Two protons and three neutrons in the 0f7/2 shell with pairing and a quadrupole force: bounds on the lowest I = 5/2, T = 1/2 level

Two protons and three neutrons occupy one j = 7/2 orbit, a finite basis of 16 states, as in the simplest model of ⁴⁵Ti on a ⁴⁰Ca core. In MeV,
H = −3 n₀ − 0.81 n₁ − 0.47 n₂ − 0.05 n₃ + 0.33 n₄ + 0.52 n₅ + 0.33 n₆ − 0.47 n₇,
where n_J counts the pairs of angular momentum J = 0, …, 7 (isospin 1 for even J, 0 for odd). The pair energies are those of a quadrupole–quadrupole attraction, rounded, with a further 2 MeV of attraction for J = 0. Bound E, the lowest of the eight levels with total spin I = 5/2 and isospin T = 1/2.

Bounds are rounded outwards (lower ones down, upper ones up), and the certificate's collected terms down. Gaps and percentages come from the printed numbers.

⟨H⟩ depends only on the mean n_J ≥ 0, so minimizing it under any conditions that every state obeys bounds E from below. There are 5·4/2 = 10 pairs, so E ≥ 10·(−3) = −30. Written as a sum over pairs, T² fixes Y = n₀ + n₂ + n₄ + n₆ at T(T + 1)/2 + 3·5·3/8 = 6. Likewise I² fixes X = 2 n₁ + 6 n₂ + 12 n₃ + 20 n₄ + 30 n₅ + 42 n₆ + 56 n₇ at I(I + 1) + 5·3·j(j + 1) = 35/4 + 945/4 = 245. These sum rules give −18.22, at n₀ = 11/2, n₆ = 1/2 and n₇ = 4.

The square of the rank-k multipole operator (k = 2, …, 7) can't be negative. Recoupled into pairs, it is G_k = 5 + 2 Σ R_k(J) n_J ≥ 0, with R_k(J) = −8(−1)^J{7/2 7/2 J; 7/2 7/2 k} (a 6j symbol). The isovector one (k ≥ 1) is G′_k = 15 + 2 (Σ_(J even) − 3 Σ_(J odd)) R_k(J) n_J ≥ 0. The SO(5) quasi-spin Casimir gives n₀ = [(5 − v)(17 − v)/4 + t(t + 1) − 3/4]/8 at seniority v and reduced isospin t. State counting allows (v, t) = (3, 3/2), (3, 1/2) and (5, 1/2), with n₀ = 5/4, 7/8 and 0, so n₀ ≤ 5/4.

Of these 14 inequalities the minimum violates six. Each step imposes the violated one that raises the bound most. Only the closest runners-up are named, and bounds come from the unrounded minima.
1. Imposing n₀ ≤ 5/4 gives E ≥ −7.91, at n₀ = 5/4, n₁ = 5/36, n₂ = 19/4 and n₇ = 139/36. In its place, G₇ (which was −6.0) would give −12.48, G₃ (which was −4.8) would give −13.75 and G₅ (which was −6.0) would give −13.82.
2. G′₁ = 15 − (126 n₀ − 354 n₁ + 102 n₂ − 234 n₃ + 46 n₄ − 18 n₅ − 42 n₆ + 294 n₇)/63 is −87/7 there. Imposing G′₁ ≥ 0 gives E ≥ −7.14, at n₀ = 5/4, n₁ ≈ 1.045, n₂ = 217/64, n₆ = 87/64 and n₇ ≈ 2.955. In its place, G₇ (which was −1.7) would give −7.41.
Now all 14 hold. For a certificate, subtract the conditions with rounded multipliers, collect terms, and give all 10 pairs the lowest coefficient:
H ≥ H − 2.4 (5/4 − n₀) − 0.0627 G′₁ − 0.721 (Y − 6) − 0.0182 (X − 245)
≥ 4.8445 − 1.1956 n₀ − 1.1988 n₁ − 1.1987 n₂ − 0.5013 n₃ − 0.7093 n₄ − 0.0440 n₅ − 1.1972 n₆ − 1.1966 n₇
≥ 4.8445 − 10·1.1988 ≥ −7.15. The unrounded certificate, which isn't printed, proves the stronger −7.14.
Leaving out one group at a time, the linear program falls to −9.50 without seniority and to −7.41 without the G′_k, and can spare the even-rank G_k or the odd-rank G_k.

Trial states in this sector bound E from above. One of greatest G₂, with n_J ≈ 0.93, 0.86, 2.86, 0.58, 0.69, 0.06, 1.52, 2.49, gives E ≤ −5.26. The best I = 5/2, T = 1/2 vector in 117 determinants (30 ms), with n_J ≈ 1.14, 0.74, 2.61, 0.63, 0.70, 0.24, 1.55, 2.39, gives E ≤ −5.52. The best vector's excess of 1.63 MeV over −7.15 comes from the certificate's terms (multiplier times value in the unrounded state), led by 0.6975·0.631 for n₃ (27%), 0.4895·0.696 for n₄ (21%), 0.0627·4.44 for G′₁ (17%), 2.4·0.115 for (5/4 − n₀) (17%) and 1.1548·0.237 for n₅ (17%).

For O of the form a†a†a† (T1) or a†a†a (T2), the three-body terms of O†O + OO† ≥ 0 cancel, which leaves 37 matrix conditions on the n_J, of size ≤ 8. Step 2 violates nine, above all T2 at rank 9/2 and isospin 1/2. That one implies −28 n₀ + 124 n₁ − 24 n₂ + 175 n₃ + 10 n₄ + 69 n₅ + 35 n₆ − 48 n₇ ≥ 0, where step 2 has −81, and this cut alone gives −6.83. With all 37, a minimum (uncertified) has n_J ≈ 1.25, 0.87, 2.93, 0.46, 0.27, 0.00, 1.55, 2.67.
conditions | E ≥ | gap | time
sum rules | −18.22 | 232% | <1 ms
linear program | −7.14 | 30% | 2 ms
+ T1 | −7.14 | 30% | 20 ms
+ T2 | −6.52 | 18% | 50 ms
Gaps to the upper bound are shares of the 5.47 MeV of binding below −0.05, the mean energy of all T = 1/2 states. So −6.52 ≤ E ≤ −5.52 MeV, with the lower bound from the T2 row, whose own certificate isn't printed.

Nearby spins have these numbers of levels, two lower bounds and upper bound.
I | levels | linear program | + T1, T2 | E ≤
1/2 | 3 | −6.38 | −5.84 | −2.37
3/2 | 6 | −7.23 | −6.62 | −4.00
5/2 | 8 | −7.14 | −6.52 | −5.52
7/2 | 10 | −8.48 | −7.62 | −6.25
9/2 | 10 | −6.84 | −6.15 | −4.08
11/2 | 10 | −6.64 | −5.90 | −4.35
13/2 | 9 | −5.51 | −4.82 | −2.42
15/2 | 8 | −6.13 | −5.18 | −2.98
The lowest T = 1/2 level lies at or below −6.25. Run on all 14 possible spins, listed or not, the linear program leaves I ≤ 11/2 for it, the least bound among the rest being −6.13 at I = 15/2. Adding T1 and T2 leaves I = 3/2, 5/2 or 7/2, the least bound among the rest being −6.15 at I = 9/2.